Three charges: a moment bootstrap for the energy, and which identities to add

Particles 1 and 2 move with masses 1 and 4 and charges −1 and −1, around a fixed particle 3 of charge 4. The distances of 1 and 2 from 3 are a and b, and from each other u. Throughout, ∇² stands for Σ∇ᵢ²/mᵢ and ∇f·∇g for Σ∇ᵢf·∇ᵢg/mᵢ, summed over the moving particles. E is the ground-state energy. In units with ħ = 1, in which the Coulomb energy of unit charges at unit distance is 1,
  H = −∇²/2 + V, with V = −4/a − 4/b + 1/u.
A large variational calculation gives E ≈ −36.6662 (computed), and the continuum starts at −32. The task is to prove a lower bound without a basis set.

The configurations are |a − b| ≤ u ≤ a + b. The cosines of the triangle's angles at 1, 2 and 3 are c₁ = (a² + u² − b²)/(2au), c₂ = (b² + u² − a²)/(2bu) and c = (a² + b² − u²)/(2ab). The lowest state is unique and has no nodes, so it is a function of a, b and u. With Δ = ∇²,
  |∇a|² = 1, |∇b|² = 1/4, |∇u|² = 5/4, ∇a·∇b = 0, ∇a·∇u = c₁, ∇b·∇u = c₂/4, Δa = 2/a, Δb = 1/(2b), Δu = 5/(2u).

Let ψ be the lowest state, ⟨X⟩ the mean of X with weight |ψ|², and g = ∇ ln ψ. For any function f, ⟨f(H − E)⟩ = 0, which after integrating by parts reads
  ⟨f|g|²/2 + f(V − E) − Δf/4⟩ = 0.
For any vector field Y, integrating by parts gives
  ⟨Y·g + div Y/2⟩ = 0,
where div(h∇v) = ∇h·∇v + hΔv. Here Y and ∇f must stay bounded near the charges, have no jumps, and grow at most like a power, so that no boundary term is left. The bootstrap keeps a few of these identities, forgets that they come from a wave function, and allows any probability distribution of the configuration and of g that satisfies them. The bound is the lowest energy of any allowed distribution. An identity that this distribution already satisfies can't improve it alone. One that it violates may not either, if other distributions tie with it. To prove a bound, add the identities with multipliers, so that f and Y become sums, and κ multiplies the virial theorem, ⟨|g|²/2 − V′/2⟩ = 0, where V′ is the derivative of V with respect to a dilation, which multiplies each term by its degree in length. Completing the square in g gives
  ⟨f(V − E) − κV′/2 − Δf/4 + div Y/2 − |Y|²/(2(f + κ))⟩ ≤ 0, provided that f ≥ 0 and f + κ ≥ 0.
So if the function in these brackets is nowhere negative with E₀ in place of E, then (E − E₀)⟨f⟩ ≥ 0, and E ≥ E₀. “Proved” means that this was verified rigorously for all configurations by Bernstein subdivision. Proved bounds are rounded down, and the gaps and their percentages come from the bounds and E as printed. Limits are for ε → 0⁺, and a vanishing probability can still add to a mean that is large there. The distributions are rounded, so they meet even the kept identities only to within about 3% of their terms.

Each round scans a list of 29 simple identities for single additions, taking each f with its matching Y. It also looks for groups, by adding all the identities up to some degree and, if they gain, dropping the least useful in turn. It sets aside additions that gain too little, are numerically doubtful, or would bring more than 8 new identities or 20 in all. Of the rest it keeps the one with the largest estimate of ln(old gap/new gap)/(n + 1), even if another has a better bound. Here n is the number of identities added, and the gap is to the computed E. Any other additions shown are picked afterwards, and only if their bounds are worse and don't nearly tie. The tests on the distributions also come afterwards, and play no part in the choice.

Start with (1), (2) and (3):
  (1) f = 1: ⟨|g|²⟩/2 − 4⟨1/a⟩ − 4⟨1/b⟩ + ⟨1/u⟩ − E = 0.
  (2) Y = ∇a: ⟨∇a·g⟩ + ⟨1/a⟩ = 0.
  (3) Y = ∇b: ⟨∇b·g⟩ + ⟨1/b⟩/4 = 0.
With f = 1 and Y = 4∇a + 16∇b, E ≥ −40 is proved, which leaves a gap of 3.3 to the computed E.
The allowed distribution with the lowest energy is about this one (computed), which no wave function has:
  probability 1 at a = 1/ε + 0.2, b = 0.2, u = 1/ε (particle 1 far away, in line on the same side of 3), with g = −4∇a − 16∇b
  probability 11ε at a = 0.2 + ε, b = ε, u = 0.2 (particle 2 at 3, in line on the same side of 3), with g = −4∇a − 16∇b
  probability 4ε at a = ε, b = 0.2 + ε, u = 0.2 (particle 1 at 3, in line on the same side of 3), with g = −4∇a − 16∇b

Round 1. Some of the candidate identities, tested on this distribution with E = −40:
  (4) f = u²: ⟨u²|g|²⟩/2 − 15/8 − 4⟨u²/a⟩ − 4⟨u²/b⟩ + ⟨u⟩ − E⟨u²⟩ = 0.
    Here the left side tends to +∞.
  (5) Y = u²∇a: ⟨u²∇a·g⟩ + ⟨u²/a⟩ + ⟨uc₁⟩ = 0.
    Here the left side tends to −∞.
  (6) Y = u²∇b: ⟨u²∇b·g⟩ + ⟨u²/b⟩/4 + ⟨uc₂⟩/4 = 0.
    Here the left side tends to −∞.
  (7) Y = ∇u: ⟨∇u·g⟩ + 5⟨1/u⟩/4 = 0.
    Here the left side is 0 + 0 ≈ 0.00.
  (8) f = b: ⟨b|g|²⟩/2 − ⟨1/b⟩/8 − 4 − 4⟨b/a⟩ + ⟨b/u⟩ − E⟨b⟩ = 0.
    Here the left side is 8.00 − 2.00 − 4.00 − 3.20 + 0 + 8.00 ≈ 6.80.
  (9) Y = b∇a: ⟨b∇a·g⟩ + ⟨b/a⟩ = 0.
    Here the left side is −0.800 + 0.800 ≈ 0.000.
  (10) Y = b∇b: ⟨b∇b·g⟩ + 3/8 = 0.
    Here the left side is −0.800 + 0.375 ≈ −0.425.
  (11) The virial theorem, from ⟨[H, G]⟩ = 0 for the generator G of dilations: ⟨|g|²⟩/2 − 2⟨1/a⟩ − 2⟨1/b⟩ + ⟨1/u⟩/2 = 0.
    Here the left side is 40.0 − 8.0 − 32.0 + 0 ≈ 0.0.
  (12) f = a: ⟨a|g|²⟩/2 − ⟨1/a⟩/2 − 4 − 4⟨a/b⟩ + ⟨a/u⟩ − E⟨a⟩ = 0.
    Here the left side tends to +∞.
  (13) Y = a∇b: ⟨a∇b·g⟩ + ⟨a/b⟩/4 = 0.
    Here the left side tends to −∞.
Adding identities to those kept so far would give (computed):
  (4), (5) and (6): no gain (meaning under about 1% of what is left to gain)
  (7): no gain
  (8), (9) and (10): no gain
  (11): no gain
  (8), (9), (12) and (13): E ≥ −37.9
Keep (8), (9), (12) and (13). With f = 1 + 0.31a + 0.075b and Y = (4.16 + 0.3b)∇a + (16.04 + 5a)∇b, E ≥ −37.95 is proved, which leaves a gap of 1.3.
The allowed distribution with the lowest energy is about this one (computed), which no wave function has:
  probability 0.43 at a = 0.434, b = 0.057, u = 0.491 (in line on opposite sides of 3), with g = −3.7∇a − 16∇b
  probability 0.31 at a = 0.431, b = 0.069, u = 0.5 (in line on opposite sides of 3), with g = −3.7∇a − 16∇b
  probability 0.14 at a = 0.18, b = 0.3, u = 0.48 (in line on opposite sides of 3), with g = −3.9∇a − 15.7∇b
  probability 0.12 at a = 0.45, b = 0.05, u = 0.5 (in line on opposite sides of 3), with g = −3.7∇a − 16∇b
  probability 1.1ε² at a = ε + ε², b = ε², u = ε (both at 3, in line on the same side of 3), with g = −4.2∇a − 16∇b
  probability 0.92ε² at a = ε², b = ε + ε², u = ε (both at 3, in line on the same side of 3), with g = −4.2∇a − 16∇b

Round 2. Some of the candidate identities, tested on this distribution with E = −37.95:
  (7) as above.
    Here the left side is −7.72 + 2.53 ≈ −5.19.
  (14) f = u: ⟨u|g|²⟩/2 − 5⟨1/u⟩/8 + 1 − 4⟨u/a⟩ − 4⟨u/b⟩ − E⟨u⟩ = 0.
    Here the left side is 19.1 − 1.3 + 1.0 − 5.4 − 29.5 + 18.7 ≈ 2.6.
  (15) Y = u∇a: ⟨u∇a·g⟩ + ⟨u/a⟩ + ⟨c₁⟩/2 = 0.
    Here the left side is −1.84 + 1.35 + 0.50 ≈ 0.01.
  (16) Y = u∇b: ⟨u∇b·g⟩ + ⟨u/b⟩/4 + ⟨c₂⟩/8 = 0.
    Here the left side is −1.97 + 1.84 + 0.13 ≈ 0.00.
  (10) as above.
    Here the left side is −0.372 + 0.375 ≈ 0.003.
  (11) as above.
    Here the left side is 38.8 − 7.3 − 32.0 + 1.0 ≈ 0.5.
  (17) Y = a∇u: ⟨a∇u·g⟩ + 5⟨a/u⟩/4 + ⟨c₁⟩/2 = 0.
    Here the left side is −3.08 + 1.01 + 0.50 ≈ −1.57.
Adding identities to those kept so far would give (computed):
  (7): E ≥ −37.64
  (10), (11), (14), (15) and (16): E ≥ −37.16
  (10): no gain
  (17): E ≥ −37.79
  (11): no gain
Keep (10), (11), (14), (15) and (16). Leaving one of them out would give, for example (computed):
  (10), (14), (15) and (16) alone: E ≥ −37.38
  (11), (14), (15) and (16) alone: E ≥ −37.37
With f = 1 + 6.87a + 29.67b + 3u, Y = (11.44 + 110.4b + 30u)∇a + (47.6 + 130a + 460b + 28u)∇b and κ = 2, E ≥ −37.18 is proved, which leaves a gap of 0.51.
The allowed distribution with the lowest energy is about this one (computed), which no wave function has:
  probability 0.482 at a = 0.508, b = 0.072, u = 0.436 (in line on the same side of 3), with g = −3.3∇a − 16∇b
  probability 0.45 at a = 0.399, b = 0.051, u = 0.45 (in line on opposite sides of 3), with g = −3.6∇a − 15.8∇b
  probability 0.068 at a = 0.06, b = 0.19, u = 0.13 (in line on the same side of 3), with g = −3.8∇a − 15.5∇b
  probability 0.19ε² at a = ε², b = ε + ε², u = ε (both at 3, in line on the same side of 3), with g = −3.8∇a − 15.9∇b
  probability 0.017ε² at a = 1/ε, b = 1/ε² + 1/ε, u = 1/ε² (both far away, in line on the same side of 3), with g = −4.3∇a − 14.9∇b
  probability 0.0078ε² at a = 1/ε², b = 1/ε² + 1/ε, u = 1/ε (both far away, in line on the same side of 3), with g = −3∇a − 16.1∇b

Round 3. Some of the candidate identities, tested on this distribution with E = −37.18:
  (18) f = b²: ⟨b²|g|²⟩/2 − 3/8 − 4⟨b²/a⟩ + ⟨b²/u⟩ − 4⟨b⟩ − E⟨b²⟩ = 0.
    Here the left side tends to +∞.
  (19) Y = b²∇a: ⟨b²∇a·g⟩ + ⟨b²/a⟩ = 0.
    Here the left side tends to −∞.
  (20) Y = b²∇b: ⟨b²∇b·g⟩ + ⟨b⟩/2 = 0.
    Here the left side tends to −∞.
  (7) as above.
    Here the left side is −3.07 + 3.29 ≈ 0.22.
  (17) as above.
    Here the left side is −1.19 + 1.24 + 0.43 ≈ 0.48.
  (21) Y = b∇u: ⟨b∇u·g⟩ + 5⟨b/u⟩/4 + ⟨c₂⟩/8 = 0.
    Here the left side is −0.148 + 0.287 + 0.005 ≈ 0.144.
Adding identities to those kept so far would give (computed):
  (18), (19) and (20): E ≥ −37.01
  (7): E ≥ −37.13
  (17): E ≥ −37.14
  (21): no gain
Keep (18), (19) and (20). With f = 1 + 9.875a + 43.53b + 4u + 5b², Y = (15.04 + 160b + 40u + 40b²)∇a + (61.87 + 182a + 700b + 40u + 30b²)∇b and κ = 3, E ≥ −37.03 is proved, which leaves a gap of 0.36.
One more round was tried, but did not end in a better proved bound.

With 15 identities, the gap is 11% of the first one, and 7.8% of the binding energy.